Closed-form bounds for a C₂₃H₁₇ radical with four hexagons in the Hubbard model

The molecule is C₂₃H₁₇, with the SMILES [CH](c1ccccc1)c1cc(-c2ccccc2)cc2ccccc12. Its 23 carbons, numbered in that order, have one π orbital each, and the 26 bonds are 1–2–…–7, 8–9–…–16, 17–18–…–23, 1–8, 2–7, 8–23, 10–17, 11–16 and 18–23. The Hamiltonian is H = −t Σ hᵢⱼ + U Σ nᵢ↑nᵢ↓, where hᵢⱼ = Σσ (c†ᵢσ cⱼσ + h.c.) hops along a bond. Here t = 1 and U = 2.4, so energies are in units of t.

We bracket E₀, the lowest energy of this finite lattice model with 23 π electrons, from the bond graph and its spectrum. Working figures are rounded, while bounds come from interval arithmetic.

Bounds are rounded outwards (lower ones down, upper ones up), and working figures to the nearest. Gaps and percentages come from the printed bounds, and a percentage after “at least” is rounded down.

The graph is bipartite, with the 12 atoms 1, 3, 5, 7, 9, 11, 13, 15, 17, 19, 21 and 23 on one sublattice and 11 on the other, so by Lieb's theorem the ground state has spin 1/2. Its adjacency matrix A has one zero eigenvalue, and the others are ±x, where y = x² solves y¹¹ − 26y¹⁰ + 290y⁹ − … − 428 = 0. So x = 2.44149, 2.14989, 2.08460, 1.69722, 1.53111, 1.18107, 1.16549, 1 (twice), 0.82846 and 0.63801. Dropping the repulsion gives E₀ ≥ −2Σx ≥ −31.435.

At half filling the repulsion equals 1.2Σ(nᵢ − 1)². Give each atom all of its repulsion and half of each hop. Its d neighbours act as one orbital with hopping √d/2, so that star's lowest energy is 0.6 − √(0.36 + d). With 17 of degree 2 and six of degree 3, E₀ ≥ −17×0.9363 − 6×1.2331 = −23.3157.

Langer and Mattis's bound splits H − 13.8 by spin, into two copies of Tσ + 0.6Σsᵢ(nᵢσ − ½), where Tσ is one spin's hopping and sᵢ = 2nᵢ,−σ − 1 = ±1 is conserved. With s the diagonal matrix of those signs, each is at least −½tr√(A² + 0.36 − 0.6(As + sA)). Changing sign on one sublattice reverses only the last term, so by concavity it can be dropped:
E₀ ≥ 13.8 − tr√(A² + 0.36) ≈ 13.8 − 2(2.5141 + 2.2320 + 2.1692 + 1.8002 + 1.6445 + 1.3247 + 1.3109 + 2×1.1662 + 1.0229 + 0.8758) − 0.6 = −21.2534, and the certified bound is E₀ ≥ −21.254.

For upper bounds, let the two spins fill the negative levels of −A with opposite staggered potentials ±Δ. At Δ = 0.4, with ω = √(x² + Δ²), each eigenvalue ±x contributes −x²/ω to the hopping energy and Δ/ω to the total staggered moment.

x | eigenvalues | ω | x²/ω | Δ/ω
2.44149 | 2 | 2.4740 | 2.4094 | 0.1617
2.14989 | 2 | 2.1868 | 2.1136 | 0.1829
2.08460 | 2 | 2.1226 | 2.0473 | 0.1884
1.69722 | 2 | 1.7437 | 1.6520 | 0.2294
1.53111 | 2 | 1.5825 | 1.4814 | 0.2528
1.18107 | 2 | 1.2470 | 1.1186 | 0.3208
1.16549 | 2 | 1.2322 | 1.1024 | 0.3246
1.00000 | 4 | 1.0770 | 0.9285 | 0.3714
0.82846 | 2 | 0.9200 | 0.7460 | 0.4348
0.63801 | 2 | 0.7530 | 0.5406 | 0.5312
0.00000 | 1 | 0.4000 | 0.0000 | 1.0000

The hopping energy is −30.1366, and the moment per atom is m = 0.33647. Each atom's double occupancy is (1 − mᵢ²)/4, and uneven moments only lower the total, so this spin-density wave's repulsion is at most 13.8(1 − m²) ≈ 12.2377, and E₀ ≤ −17.898. A self-consistent unrestricted determinant reaches −17.954, with |n↑ − n↓| = 0.57 (1), 0.45 (17), 0.44 (9), 0.37 (3, 7), 0.36 (19), 0.34 (5, 22), 0.32 (21), 0.31 (4, 6, 8, 20), 0.30 (10), 0.28 (12, 16), 0.27 (2, 14, 23), 0.25 (13, 15, 18) and 0.23 (11) on the atoms in brackets.

A product of singlets puts the six-electron ground state on the hexagons {2, 3, 4, 5, 6, 7}, {8, 9, 10, 17, 18, 23} and {11, 12, 13, 14, 15, 16} (at most −4.9928 each) and the two-electron one on 19–20 and 21–22 (1.2 − √5.44 = −1.1324 each), and leaves one electron on atom 1. The other six bonds average to zero, so E₀ ≤ −17.243.

With the unrestricted determinant, −21.254 ≤ E₀ ≤ −17.954, a gap of 18% of that state's binding energy from separate atoms. A matrix-product state of bond dimension 200 reaches −19.899, so at least 58% of that gap is on the upper side. Redoing the closed-form constructions at other U gives:

U | E₀ ≥ | ≤ spin-density wave | ≤ product of singlets | gap to the best of these
0.5 | −28.826 | −28.565 | −25.356 | 0.91%
1 | −26.493 | −25.701 | −22.926 | 3.1%
2 | −22.577 | −20.034 | −18.700 | 13%
4 | −17.034 | −12.005 | −12.662 | 35%
8 | −10.994 | −6.360 | −7.088 | 55%
16 | −6.170 | −3.231 | −3.673 | 68%